Five spins coupled to three boson modes

X and Z are Pauli matrices, a string is a product of them, and a₁, a₂ and a₃ annihilate bosons. Enclose the lowest eigenvalue E₀ of
  (a) H = −3X₁ − 4X₂ − X₃ − 3X₄ − 4X₅ + 4a₁†a₁ + (a₁ + a₁†)(Z₁ + Z₂ + Z₄) + 2a₂†a₂ + (a₂ + a₂†)(Z₂ − Z₃) + a₃†a₃ + (a₃ + a₃†)(Z₂ + 2Z₃ + Z₅)
  (b) H = −X₁ − X₂ − X₃ − 4X₄ − 4X₅ + 4a₁†a₁ + (a₁ + a₁†)(Z₁ + 2Z₂ + Z₄) + a₂†a₂ + (a₂ + a₂†)(−Z₂ + Z₃) + 4a₃†a₃ + (a₃ + a₃†)(Z₂ + Z₃ + Z₅)
  (c) H = −3X₁ − 3X₂ − X₃ − 4X₄ − 2X₅ + 4a₁†a₁ + (a₁ + a₁†)(2Z₁ + Z₂ + Z₄) + a₂†a₂ + (a₂ + a₂†)(−Z₂ + 2Z₃) + a₃†a₃ + (a₃ + a₃†)(2Z₂ − Z₃ − Z₅)

Bounds are rounded outwards (lower ones down, upper ones up). Percentages come from the rounded numbers as printed.

(a) A mode of frequency ω that couples to a spin operator Q has ωa†a + (a + a†)Q = ω(a + Q/ω)†(a + Q/ω) − Q²/ω. The first term is nonnegative, and is dropped. Here Q²/ω is
  (Z₁ + Z₂ + Z₄)²/4 = 3/4 + (1/2)Z₁Z₂ + (1/2)Z₁Z₄ + (1/2)Z₂Z₄, for a₁
  (Z₂ − Z₃)²/2 = 1 − Z₂Z₃, for a₂
  (Z₂ + 2Z₃ + Z₅)²/1 = 6 + 4Z₂Z₃ + 2Z₂Z₅ + 4Z₃Z₅, for a₃
so H ≥ −31/4 + K, with K = −3X₁ − 4X₂ − X₃ − 3X₄ − 4X₅ − (1/2)Z₁Z₂ − (1/2)Z₁Z₄ − (1/2)Z₂Z₄ − 3Z₂Z₃ − 2Z₂Z₅ − 4Z₃Z₅. On any set of mutually anticommuting strings P, Σ⟨P⟩² ≤ 1, because the operator Σ⟨P⟩P has the mean Σ⟨P⟩² and squares to that same number. These inequalities can be added with weights. The weighted sets
  1 × {X₁, Z₁Z₂}
  3 × {X₂, Z₂Z₃}
  1 × {X₁, Z₁Z₄}
  1 × {X₄, Z₁Z₄}
  1 × {X₄, Z₂Z₄}
  1 × {X₂, Z₂Z₅}
  1 × {X₅, Z₂Z₅}
  1 × {X₃, Z₃Z₅}
  3 × {X₅, Z₃Z₅}
add up to 2⟨X₁⟩² + 4⟨X₂⟩² + ⟨X₃⟩² + 2⟨X₄⟩² + 4⟨X₅⟩² + ⟨Z₁Z₂⟩² + 2⟨Z₁Z₄⟩² + ⟨Z₂Z₄⟩² + 3⟨Z₂Z₃⟩² + 2⟨Z₂Z₅⟩² + 4⟨Z₃Z₅⟩² ≤ 13. By Cauchy–Schwarz, with each squared coupling divided by its coefficient in that sum,
  ⟨K⟩² ≤ 13·(9/2 + 16/4 + 1 + 9/2 + 16/4 + (1/4)/1 + (1/4)/2 + (1/4)/1 + 9/3 + 4/2 + 16/4) = 2873/8,
so E₀ ≥ −31/4 − 13√34/4 ≥ −26.7006.

For an upper bound, give the spins (⟨Z⟩, ⟨X⟩) = (0.28, 0.96), (0.8, 0.6), (1, 0), (0.28, 0.96), (0.8, 0.6), so that ⟨Q⟩ is 1.36 for a₁, −0.2 for a₂ and 3.6 for a₃. A coherent state with a = −⟨Q⟩/ω adds −⟨Q⟩²/ω, and ⟨H⟩ = −3·0.96 − 4·0.6 − 3·0.96 − 4·0.6 − 0.25·1.8496 − 0.5·0.04 − 12.96 = −24.0024.

Hence −26.7006 ≤ E₀ ≤ −24.0024, a gap of 11% of the trial energy's depth below the mean over all spin states with no bosons (at 0).

(b) Here Q²/ω is
  (Z₁ + 2Z₂ + Z₄)²/4 = 3/2 + Z₁Z₂ + (1/2)Z₁Z₄ + Z₂Z₄, for a₁
  (−Z₂ + Z₃)²/1 = 2 − 2Z₂Z₃, for a₂
  (Z₂ + Z₃ + Z₅)²/4 = 3/4 + (1/2)Z₂Z₃ + (1/2)Z₂Z₅ + (1/2)Z₃Z₅, for a₃
so H ≥ −17/4 + K, with K = −X₁ − X₂ − X₃ − 4X₄ − 4X₅ − Z₁Z₂ − (1/2)Z₁Z₄ − Z₂Z₄ + (3/2)Z₂Z₃ − (1/2)Z₂Z₅ − (1/2)Z₃Z₅. The weighted sets
  2 × {X₁, Z₁Z₂}
  2 × {X₂, Z₂Z₃}
  2 × {X₃, Z₂Z₃}
  2 × {X₄, Z₁Z₄}
  4 × {X₄, Z₂Z₄}
  3 × {X₅, Z₂Z₅}
  3 × {X₅, Z₃Z₅}
add up to 2⟨X₁⟩² + 2⟨X₂⟩² + 2⟨X₃⟩² + 6⟨X₄⟩² + 6⟨X₅⟩² + 2⟨Z₁Z₂⟩² + 2⟨Z₁Z₄⟩² + 4⟨Z₂Z₄⟩² + 4⟨Z₂Z₃⟩² + 3⟨Z₂Z₅⟩² + 3⟨Z₃Z₅⟩² ≤ 18. By Cauchy–Schwarz,
  ⟨K⟩² ≤ 18·(1/2 + 1/2 + 1/2 + 16/6 + 16/6 + 1/2 + (1/4)/2 + 1/4 + (9/4)/4 + (1/4)/3 + (1/4)/3) = 1215/8,
so E₀ ≥ −17/4 − 9√30/4 ≥ −16.5738.

For an upper bound, give the spins (⟨Z⟩, ⟨X⟩) = (0.8, 0.6), (0.96, 0.28), (−0.96, 0.28), (0.28, 0.96), (0, 1), so that ⟨Q⟩ is 3 for a₁, −1.92 for a₂ and 0 for a₃. Then ⟨H⟩ = −0.6 − 0.28 − 0.28 − 4·0.96 − 4 − 0.25·9 − 3.6864 = −14.9364.

Hence −16.5738 ≤ E₀ ≤ −14.9364, a gap of 11% of the trial energy's depth below the mean over all spin states with no bosons (at 0).

(c) Here Q²/ω is
  (2Z₁ + Z₂ + Z₄)²/4 = 3/2 + Z₁Z₂ + Z₁Z₄ + (1/2)Z₂Z₄, for a₁
  (−Z₂ + 2Z₃)²/1 = 5 − 4Z₂Z₃, for a₂
  (2Z₂ − Z₃ − Z₅)²/1 = 6 − 4Z₂Z₃ − 4Z₂Z₅ + 2Z₃Z₅, for a₃
so H ≥ −25/2 + K, with K = −3X₁ − 3X₂ − X₃ − 4X₄ − 2X₅ − Z₁Z₂ − Z₁Z₄ − (1/2)Z₂Z₄ + 8Z₂Z₃ + 4Z₂Z₅ − 2Z₃Z₅. The weighted sets
  3 × {X₁, Z₁Z₂}
  7 × {X₂, Z₂Z₃}
  1 × {X₃, Z₂Z₃}
  3 × {X₄, Z₁Z₄}
  1 × {X₄, Z₂Z₄}
  4 × {X₅, Z₂Z₅}
  1 × {X₃, Z₃Z₅}
  1 × {X₅, Z₃Z₅}
add up to 3⟨X₁⟩² + 7⟨X₂⟩² + 2⟨X₃⟩² + 4⟨X₄⟩² + 5⟨X₅⟩² + 3⟨Z₁Z₂⟩² + 3⟨Z₁Z₄⟩² + ⟨Z₂Z₄⟩² + 8⟨Z₂Z₃⟩² + 4⟨Z₂Z₅⟩² + 2⟨Z₃Z₅⟩² ≤ 21. By Cauchy–Schwarz,
  ⟨K⟩² ≤ 21·(9/3 + 9/7 + 1/2 + 16/4 + 4/5 + 1/3 + 1/3 + (1/4)/1 + 64/8 + 16/4 + 4/2) = 10291/20,
so E₀ ≥ −35.1837.

For an upper bound, give the spins (⟨Z⟩, ⟨X⟩) = (−0.6, 0.8), (−1, 0), (1, 0), (−0.28, 0.96), (0.96, 0.28), so that ⟨Q⟩ is −2.48 for a₁, 3 for a₂ and −3.96 for a₃. Then ⟨H⟩ = −3·0.8 − 4·0.96 − 2·0.28 − 0.25·6.1504 − 9 − 15.6816 = −33.0192.

Hence −35.1837 ≤ E₀ ≤ −33.0192, a gap of 6.6% of the trial energy's depth below the mean over all spin states with no bosons (at 0).